Electron capture from Li²⁺ (n = 4) into S¹⁵⁺ (n = 16)

An electron in ℝ³ has H = −½Δ − 16/r_A − 3/r_B in atomic units, with A and B fixed R apart. In ξ = (r_A+r_B)/R and η = (r_B−r_A)/R, the level 19xσ of SLi¹⁸⁺ has axial angular momentum m = 0, no node in ξ and 18 nodes in η, and 20yσ has one more in η (the names are those of the united atom). How close do their energies E come for 50 ≤ R ≤ 70?

Bounds are rounded outwards (lower ones down, upper ones up). Percentages and the tables' bounds on the gap come from the printed numbers.

A's n = 16 parabolic state with n₁ = 0, n₂ = 15 has E ≈ −1/2 − 3/R − 135/(2R²) − 3285/(2R³), and B's n = 4 state with n₂ = 3 has E ≈ −9/32 − 16/R − 96/R² − 1664/(3R³). To order 1/R these uncertified curves meet at 13/(7/32) = 59.4, and with all their terms at 60.2. Their combinations have 15 + 3 = 18 or 19 nodes in η.

With E = −2p²/R², 2r_Ar_B(H−E) is the sum of X = −∂(ξ²−1)∂ + p²(ξ²−1) − 19Rξ on ξ > 1 and Y = −∂(1−η²)∂ + p²(1−η²) − 13Rη on |η| < 1. Both levels use X's lowest eigenvalue α, with Y's 19th or 20th β. Those never coincide, so 19xσ and 20yσ can't cross. As α + β grows with p and vanishes at a level, the level is above a trial energy exactly when α + β > 0 there. On Laguerre and Legendre series, X and Y are diagonal plus a sum of squares. Dropping the squares beyond a cut gives exact floors under α and β, and zeroing the coefficients beyond it gives ceilings.
At R = 58.71 and p = 31.8, 19xσ has α ≤ −1071.3 and β ≤ 1071.2, so α + β ≤ −0.1, and 20yσ has α ≥ −1071.34 and β ≥ 1071.43, so α + β ≥ 0.09. In Y, 1011(1−η²) − 763.2η crests at η = −0.38 with the value 1155.0, 83.8 above 19xσ's β ≈ 1071.2, so the electron has to tunnel from B to A.

At 58.71, cuts at N Laguerre and L Legendre terms give:
N | L | 19xσ | 20yσ | apart by at least | time
3 | 36 | [−1.07, −0.58] | [−1.05, −0.53] | overlap | 40 ms
3 | 39 | [−0.818, −0.586] | [−0.788, −0.561] | overlap | 30 ms
3 | 42 | [−0.660, −0.586] | [−0.604, −0.577] | overlap | 30 ms
4 | 46 | [−0.5887, −0.5868] | [−0.5868, −0.5861] | overlap | 30 ms
4 | 50 | [−0.586947, −0.586924] | [−0.586676, −0.586653] | 0.000248 | 30 ms
5 | 54 | [−0.586928, −0.586927] | [−0.586657, −0.586656] | 0.00027 | 40 ms

From 50 to 70 the two trade places. The last column has each one's probability (uncertified) of being on B's side of the crest in Y's potential.
R | 19xσ | 20yσ | gap ≤ | on B
50 | [−0.650, −0.649] | [−0.622, −0.621] | 0.029 | 0.97, 0.09
58.5 | [−0.58808, −0.58807] | [−0.58734, −0.58733] | 0.00075 | 0.96, 0.04
58.65 | [−0.58722, −0.58721] | [−0.58689, −0.58688] | 0.00034 | 0.78, 0.22
58.71 | [−0.5869277, −0.5869276] | [−0.5866569, −0.5866568] | 0.000271 | 0.48, 0.52
58.8 | [−0.58661, −0.58660] | [−0.58621, −0.58620] | 0.00041 | 0.12, 0.88
58.9 | [−0.58631, −0.58630] | [−0.58565, −0.58564] | 0.00067 | 0.04, 0.96
70 | [−0.565, −0.564] | [−0.533, −0.532] | 0.033 | <0.01, >0.99

A table says nothing between its rows, but the product RE falls as R grows, by the virial theorem. So on a stretch [x, y] the gap is at least (y × 20yσ's floor at y − x × 19xσ's ceiling at x)/y. For instance,
on [66.1, 70], (66.1×0.57 − 70×0.533)/70 ≥ 0.00524;
on [63.6, 66.1], (63.6×0.575 − 66.1×0.549)/66.1 ≥ 0.00425;
on [62, 63.6], (62×0.578 − 63.6×0.561)/63.6 ≥ 0.00245;
on [58.72, 58.737], (58.72×0.58688 − 58.737×0.58654)/58.737 ≥ 0.000170;
on [58.704, 58.72], (58.704×0.58695 − 58.72×0.58662)/58.72 ≥ 0.000170;
on [58.687, 58.704], (58.687×0.58703 − 58.704×0.58669)/58.704 ≥ 0.000170;
on [53, 55.2], (53×0.625 − 55.2×0.598)/55.2 ≥ 0.00209;
on [50, 53], (50×0.649 − 53×0.607)/53 ≥ 0.00526.
31 stretches prove a gap of at least 0.000150, 54 stretches (2.5 s) prove 0.000250, and 94 stretches (4.4 s) prove 0.000266. So the least gap is in [0.000266, 0.000271], which fixes it to 1.9%; its top end is 0.096% of Li²⁺'s n = 4 binding energy.

The slopes of the two series differ by 13/R² + 57/R³ − 3264/R⁴ = 0.00378 at R = 58.7. With that, Landau–Zener theory (no bound) gives even odds of capture in one passage at the radial speed π(0.000271)²/(2 ln 2 × 0.00378) = 4.4×10⁻⁵.